O(2) quantum rotors on the hexagonal diamond lattice

Each site of the infinite hexagonal diamond lattice (puckered honeycomb layers, joined by axial bonds) has a unit vector n with 2 components, whose squared angular momentum L² has levels l². A site has 3 layer bonds and 1 axial bond.
H = ½ Σ L_i² − 0.2 Σ_layer n_i·n_j − 0.05 Σ_axial n_i·n_j.
Bound the ground-state energy per site, e.

Bounds are rounded outwards (lower ones down, upper ones up). Gaps come from the printed bounds.

Write the coupling as −0.325n·γn, where the matrix γ has 4/13 on layer bonds and 1/13 on axial bonds. Then −1 ≤ γ ≤ 1, and dropping L² gives e ≥ −0.325. Next give each bond the share |γ_ij| of its ends' kinetic energy. Its ground state is rotation invariant, and there it is |γ_ij| times the pendulum L² − 0.65 cos θ, with cos θ = n_i·n_j, which is tridiagonal on the zonal harmonics C_l, since cos θ C_l = ½(C_(l+1) + C_|l−1|). Its off-diagonal entries are negative, so putting any positive numbers in place of the C_l bounds it by the least ratio of a row's value to its C_l. Successive ratios C_l/C_(l−1) = 0.281, 0.078, 0.0367, 1, 1, … give at least −0.1827. The shares add up to ½ per site, so e ≥ −0.092.

Completing a square gives L_i² ≥ div F_i − F_i² for any tangent field F_i. For a matrix B = b(γ), let F_i be the part of (Bn)_i tangent to the sphere, and s = n_i·(Bn)_i. Then L_i² ≥ B_ii − s + s² − (Bn)_i², and s² − s ≥ −1/4. What is left of H is a quadratic form in unit vectors, which its extreme eigenvalue bounds, so
e ≥ ½ tr b − 1/8 − ½ max(b² + 0.65γ),
with the trace taken per site and the maximum over −1 ≤ γ ≤ 1. Closed walks, with steps u = 4/13 and v = 1/13, give tr γ² = 3u² + v² = 49/169, tr γ⁴ = 15u⁴ + 12u²v² + v⁴ ≈ 0.141 and tr γ⁶ = 93u⁶ + 135u⁴v² + 27u²v⁴ + v⁶ ≈ 0.0862, while tr γ = tr γ³ = tr γ⁵ = 0.
b = 0.75 − 0.433γ has tr b = 0.75 and b² + 0.65γ = 0.5625 + 0.0005γ + 0.187489γ² ≤ 0.7505, so e ≥ −0.126.
b = 0.82 − 0.45γ − 0.179γ² has tr b ≈ 0.76810 and b² + 0.65γ = 0.6724 − 0.088γ − 0.09106γ² + 0.1611γ³ + 0.032041γ⁴ ≤ 0.6866, so e ≥ −0.085.
b = 0.819 − 0.397γ − 0.172γ² − 0.105γ³ has tr b ≈ 0.76913 and b² + 0.65γ = 0.670761 − 0.000286γ − 0.124127γ² − 0.035422γ³ + 0.112954γ⁴ + 0.03612γ⁵ + 0.011025γ⁶ ≤ 0.6711, so e ≥ −0.076.
The spherical model's b = √(0.65 − 0.65γ) has tr b ≥ 0.7694 by Gauss quadrature, so e ≥ −0.066, which is the spin-wave energy less 1/8, but for rounding and the error of that quadrature.

From above, independent rotors with |ψ|² = exp(κ cos θ) have ⟨cos θ⟩ = m(κ) = I₁(κ)/I₀(κ) and energy (1/8)κm − 0.325m². At κ = 1.1, m = 0.4807 and e ≤ −0.009. Let h = 0.65γn. The Jastrow state |ψ|² = exp(½β Σ n·h) has, by parts, the energy ((1/8)β − ½)⟨n·h⟩. Take β = 1.7. Given the neighbours, n·h has the mean |h|m(β|h|). As m(x)/x falls, |h| ≤ 0.65, and ⟨h²⟩ ≥ 0.1225 by Griffiths' inequality, ⟨n·h⟩ ≥ (49/260)m(1.105) ≥ 0.09090, and e ≤ −0.026. If |ψ|² is the distribution of the directions of correlated Gaussian vectors, the bound is only −0.018.

The table collects the lower bounds, by the degree of b. Gaps to −0.026 are relative to the best trial state's |e|, 0.026.
method | e ≥ | gap | seconds
single bonds | −0.092 | 254% | –
degree 1 | −0.126 | 385% | 0.006
degree 2 | −0.085 | 227% | 0.01
degree 3 | −0.076 | 192% | 0.01
degree 5 | −0.069 | 165% | 0.02
degree 8 | −0.067 | 158% | 0.06
square root | −0.066 | 154% | 0.09
So −0.066 ≤ e ≤ −0.026. Second-order perturbation theory gives −(3/2 × 0.04 + 1/2 × 0.0025)/2 ≈ −0.031, which isn't excluded. Spin waves give −0.325 + 1/2 × 0.770 ≈ 0.06, above a trial state.

With N components, the coupling scaled as N(N − 1), and the better lower bound's gap relative to the size of the upper bound:
N | factor | e ≥ (bonds) | e ≥ (square root) | e ≤ | state | gap
3 | 3 | −0.268 | −0.143 | −0.076 | Jastrow | 88%
5 | 10 | −0.868 | −0.384 | −0.250 | Jastrow | 54%
9 | 36 | −3.067 | −1.232 | −0.981 | Gaussian | 26%
16 | 120 | −10.14 | −3.89 | −3.42 | Gaussian | 14%
32 | 496 | −41.62 | −15.55 | −14.60 | Gaussian | 6.5%